Two-electron density-matrix bounds for CSb at 3.2 Å, (7e, 7o)

The bond is stretched from 1.89 to 3.2 Å. H is the Coulomb Hamiltonian of 7 electrons in the 7 natural orbitals of a ²B₁ CASSCF/def2-SVP (core potential on Sb) solution, with 11 inner orbitals (6 a₁, 1 a₂, 2 b₁, 2 b₂) kept full. This finite model is defined by its integrals in double precision, and its lower bounds say nothing about the continuum.

Orbitals (C2v labels; main atomic weights):
1 (a₁): C 2sσ
2 (a₁): σ; C 2p 50%, Sb 5p 49%
3 (b₂): π; Sb 5p 51%, C 2p 49%
4 (b₁): Sb 5pπ
5 (b₂): π*; C 2p 51%, Sb 5p 49%
6 (a₁): σ*; C 2p 50%, Sb 5p 49%
7 (b₁): C 2pπ

The determinant Φ with occupations |2221000⟩ and unpaired spins up lies at −276.6898 hartree. E is H's lowest doublet eigenvalue, in millihartree (mEh) from there, and −E will be called the correlation energy. How closely does each positivity condition bound E, and what does it forbid?

Energy bounds are rounded outwards (lower ones down, upper ones up). The gaps and percentages that follow come from the printed numbers, and are rounded down where marked ≥.

⟨H⟩ is linear in the one- and two-electron density matrices (the moments), so its minimum under conditions that every state obeys is a lower bound, here certified in interval arithmetic. The minimizing moments are called the optimum. With annihilators a, occupations n = a†a and their total N, ⟨B†B⟩ ≥ 0 for any linear combination B of monomials aa (D), a†a† (Q) or a†a (G). For aaa (T1) or a†aa (T2), the three-electron terms cancel in ⟨B†B + BB†⟩ ≥ 0. With S_z = S = 1/2, the sum rules are ⟨X(N↑ − 4)⟩ = ⟨X(N↓ − 3)⟩ = ⟨XS₊⟩ = 0 for X = 1 or a†a. They fix 6 ↑↑, 12 ↑↓ and 3 ↓↓ electron pairs, and 3, 12 and 6 hole pairs. The 503 distinct moments fill blocks of these sizes.
operators | A₁ | A₂ | B₁ | B₂
D, Q, ΔS_z = 0 | 17 | 8 | 12 | 12
D, Q, ΔS_z = ±1 | 5 | 4 | 6 | 6
G, ΔS_z = 0 | 34 | 16 | 24 | 24
G, ΔS_z = ±1 | 17 | 8 | 12 | 12
T1, ΔS_z = ±1/2 | 39 | 36 | 36 | 36
T1, ΔS_z = ±3/2 | 7 | 12 | 8 | 8
T2, ΔS_z = ±1/2 | 138 | 108 | 122 | 122
T2, ΔS_z = ±3/2 | 39 | 36 | 36 | 36

H couples Φ by V = 153 mEh to a function with occupations |2201200⟩ that lies Δ = 60 above it, so those two alone reach about Δ/2 − √(V² + Δ²/4) = −126. Full CI (196 ²B₁ functions) gives a state Ψ with the leading weights |2221000⟩ 0.308, |2201200⟩ 0.182, |2211100⟩ 0.144, |2111110⟩ 0.099, |2021020⟩ 0.067, |2001220⟩ 0.054 and occupations 1.951, 1.488, 1.157, 0.999, 0.843, 0.511, 0.051. With such a weight, Φ may lie well above the Hartree–Fock determinant, which would make relative gaps look smaller. Another doublet lies only about 19 mEh higher, so an optimum may resemble a mixture of states more than Ψ. Ψ proves E ≤ −248.010 and is numerically exact, so a lower bound's gap to that is its own slack. Among cheaper upper bounds, CISD (44 functions) gives −191, CISDT (115 functions) gives −218 and CISDTQ (177 functions) gives −244.6, with excitations counted by orbital occupations.

In the ladder, Pauli caps each spin orbital at one electron. An eigenvalue is the least value of a condition's mean square over B with coefficients of norm 1, and the last column has those below −10⁻⁵ of the next two conditions, at each optimum.
conditions | E ≥ | gap | gap over −E | seconds | eigenvalues
D | −2783 | 2534.99 | 1022% | 0.2 | Q −2.5, G −8.9
D+Pauli | −2418 | 2169.99 | 875% | 0.1 | Q −1.0, G −4.2
DQ | −1588 | 1339.99 | 540% | 0.2 | G −1.9, T1 −0.50
DG | −297.1 | 49.09 | 20% | 0.3 | Q −0.14, T1 −0.13
DQG | −266.46 | 18.45 | 7.4% | 0.4 | T1 −0.051, T2 −0.083
DQG+T1 | −256.92 | 8.91 | 3.6% | 0.7 | T2 −0.030
DQG+T2 | −250.05 | 2.04 | 0.82% | 3.3 | T1 −0.013
DQG+T1+T2 | −248.918 | 0.908 | 0.37% | 4.0 | –

D alone lets orbital 1 [C 2sσ] hold 3.42 electrons, and Pauli closes 14% of the D gap.

The D+Pauli optimum violates Q, for example on orbital 4 [Sb 5pπ]. For B = a†₄↑a†₄↓, B†B = (1−n₄↑)(1−n₄↓) = 1 − n₄↑ − n₄↓ + n₄↑n₄↓ has the mean 0.001 in Ψ, but −0.977 in that optimum. In all, Q closes 38% of the D+Pauli gap. Imposing this inequality alone gives E ≥ −2410, or 1.0% of the gain from Q.

The DQ optimum violates G, for example on orbitals 4 [Sb 5pπ] and 7 [C 2pπ]. For B = a†₄↑a₇↓, B†B = (1−n₄↑)n₇↓ = n₇↓ − n₄↑n₇↓ has the mean 0.005 in Ψ, but −0.954 in that optimum. In all, G closes 99% of the DQ gap. Imposing this inequality alone gives E ≥ −1586, or 0.2% of the gain from G. All of G on these 2 orbitals gives E ≥ −1583, or 0.4% of that gain.

The DG optimum violates Q, for example on orbitals 1 [C 2sσ], 3 [π] and 5 [π*]. Take B₁ = a†₃↓a†₅↑, B₂ = a†₃↑a†₅↓ and B₃ = a†₁↑a†₁↓.
rounded mean of | Ψ | DG
B₁†B₁ = (1−n₃↓)(1−n₅↑) = 1 − n₃↓ − n₅↑ + n₃↓n₅↑ | 0.049 | 0.074
B₂†B₂ = (1−n₃↑)(1−n₅↓) = 1 − n₃↑ − n₅↓ + n₃↑n₅↓ | 0.047 | 0.067
B₃†B₃ = (1−n₁↑)(1−n₁↓) = 1 − n₁↑ − n₁↓ + n₁↑n₁↓ | 0.024 | 0.064
B₁†B₂ = a₅↑a₃↓a†₃↑a†₅↓ = a†₃↑a†₅↓a₅↑a₃↓ | 0.047 | 0.039
B₁†B₃ = a₅↑a₃↓a†₁↑a†₁↓ = a†₁↑a†₁↓a₅↑a₃↓ | 0.001 | −0.068
B₂†B₃ = a₅↓a₃↑a†₁↑a†₁↓ = a†₁↑a†₁↓a₅↓a₃↑ | 0.002 | 0.078
For B = B₁ − B₂ + B₃, the last column gives ⟨B†B⟩ = 0.074 + 0.067 + 0.064 − 2×0.039 − 2×0.068 − 2×0.078 = −0.165, against 0.024 in Ψ. In all, Q closes 62% of the DG gap. Imposing this 3×3 block alone gives E ≥ −296.7, or 1.3% of the gain from Q. All of Q on these 3 orbitals gives E ≥ −294.1, or 9.8% of that gain.

The DQG optimum violates T1, for example on orbitals 1 [C 2sσ], 2 [σ], 6 [σ*] and 7 [C 2pπ]. Take B₁ = a₇↓a₂↑a₁↓ and B₂ = a₇↓a₆↑a₁↓ (braces are anticommutators).
rounded mean of | Ψ | DQG
{B₁†, B₁} = n₁↓n₂↑n₇↓ + (1−n₁↓)(1−n₂↑)(1−n₇↓) = 1 − n₁↓ − n₂↑ − n₇↓ + n₁↓n₂↑ + n₁↓n₇↓ + n₂↑n₇↓ | 0.001 | 0.065
{B₂†, B₂} = n₁↓n₆↑n₇↓ + (1−n₁↓)(1−n₆↑)(1−n₇↓) | 0.000 | −0.005
{B₁†, B₂} = [n₁↓n₇↓ − (1−n₁↓)(1−n₇↓)]a†₂↑a₆↑ = −(1 − n₁↓ − n₇↓)a†₂↑a₆↑ | 0.000 | −0.038
The last column's −0.005 for B₂ is already impossible, and the cross term makes it worse. For B = B₁ + 2B₂, ⟨B†B + BB†⟩ = 0.065 − 4×0.005 − 4×0.038 = −0.107, against 0.001 in Ψ. In all, T1 closes 52% of the DQG gap. Imposing this 2×2 block alone gives E ≥ −266.42, or 0.4% of the gain from T1. All of T1 on these 4 orbitals gives E ≥ −262.93, or 37% of that gain.

The DQG optimum violates T2, for example on orbitals 2 [σ], 3 [π], 5 [π*] and 6 [σ*]. Take B₁ = a†₅↓a₆↑a₃↑ and B₂ = a†₆↓a₆↑a₂↑.
rounded mean of | Ψ | DQG
{B₁†, B₁} = n₃↑(1−n₅↓)n₆↑ + (1−n₃↑)n₅↓(1−n₆↑) = n₅↓ − n₃↑n₅↓ + n₃↑n₆↑ − n₅↓n₆↑ | 0.328 | 0.315
{B₂†, B₂} = n₂↑n₆↑(1−n₆↓) + (1−n₂↑)(1−n₆↑)n₆↓ | 0.123 | 0.028
{B₁†, B₂} = −[n₆↑ + (1−n₆↑)]a†₃↑a†₆↓a₅↓a₂↑ = −a†₃↑a†₆↓a₅↓a₂↑ | −0.152 | −0.128
In the last column the cross term's size exceeds the Cauchy–Schwarz limit √(0.315×0.028) = 0.094. For B = B₁ + 2B₂, ⟨B†B + BB†⟩ = 0.315 + 4×0.028 − 4×0.128 = −0.085, against 0.212 in Ψ. In all, T2 closes 89% of the DQG gap. Imposing this 2×2 block alone gives E ≥ −266.42, or 0.2% of the gain from T2. All of T2 on these 4 orbitals gives E ≥ −265.03, or 8.7% of that gain.

The DQG+T1 optimum violates T2, for example on orbitals 1 [C 2sσ], 3 [π] and 5 [π*]. Take B₁ = a†₁↓a₃↓a₁↑ and B₂ = a†₁↓a₅↓a₁↑.
rounded mean of | Ψ | DQG+T1
{B₁†, B₁} = n₁↑(1−n₁↓)n₃↓ + (1−n₁↑)n₁↓(1−n₃↓) = n₁↓ − n₁↑n₁↓ + n₁↑n₃↓ − n₁↓n₃↓ | 0.001 | 0.002
{B₂†, B₂} = n₁↑(1−n₁↓)n₅↓ + (1−n₁↑)n₁↓(1−n₅↓) | 0.001 | 0.001
{B₁†, B₂} = [n₁↑(1−n₁↓) − (1−n₁↑)n₁↓]a†₃↓a₅↓ = (n₁↑ − n₁↓)a†₃↓a₅↓ | 0.000 | 0.013
In the last column the cross term's size exceeds the Cauchy–Schwarz limit √(0.002×0.001) = 0.001. For B = B₁ − B₂, ⟨B†B + BB†⟩ = 0.002 + 0.001 − 2×0.013 = −0.023, against 0.002 in Ψ. In all, T2 closes 90% of the DQG+T1 gap. Imposing this 2×2 block alone gives E ≥ −256.83, or 1.1% of the gain from T2. All of T2 on these 3 orbitals gives E ≥ −254.45, or 31% of that gain.

The optima's moments, here and above, are uncertified. In this selection, n with no arrow counts both spins, and S is an orbital's spin.
rounded mean of | Ψ | DQG+T1+T2 | DQG+T1 | DQG | DQ
n₁ | 1.951 | 1.947 | 1.910 | 1.859 | 1.275
n₂ | 1.488 | 1.485 | 1.464 | 1.485 | 0.965
n₃ | 1.157 | 1.172 | 1.161 | 1.141 | 0.966
n₄ | 0.999 | 0.998 | 1.005 | 1.009 | 1.000
n₅ | 0.843 | 0.821 | 0.750 | 0.783 | 0.957
n₆ | 0.511 | 0.503 | 0.449 | 0.418 | 0.873
n₇ | 0.051 | 0.074 | 0.262 | 0.305 | 0.963
a†₅↑a†₅↓a₃↓a₃↑ | −0.347 | −0.344 | −0.309 | −0.305 | −0.353
a†₆↑a†₆↓a₂↓a₂↑ | −0.323 | −0.318 | −0.313 | −0.328 | −0.186
a†₇↑a†₇↓a₁↓a₁↑ | −0.149 | −0.147 | −0.150 | −0.185 | −0.034
S₄·S₅ | −0.090 | −0.086 | −0.043 | −0.082 | −0.123
S₃·S₄ | −0.087 | −0.085 | −0.060 | −0.099 | −0.093

So −248.918 ≤ E ≤ −248.010. CISD provably holds at least 191/266.46 ≥ 71.6% of the correlation energy by DQG, and 191/248.918 ≥ 76.7% by DQG+T1+T2.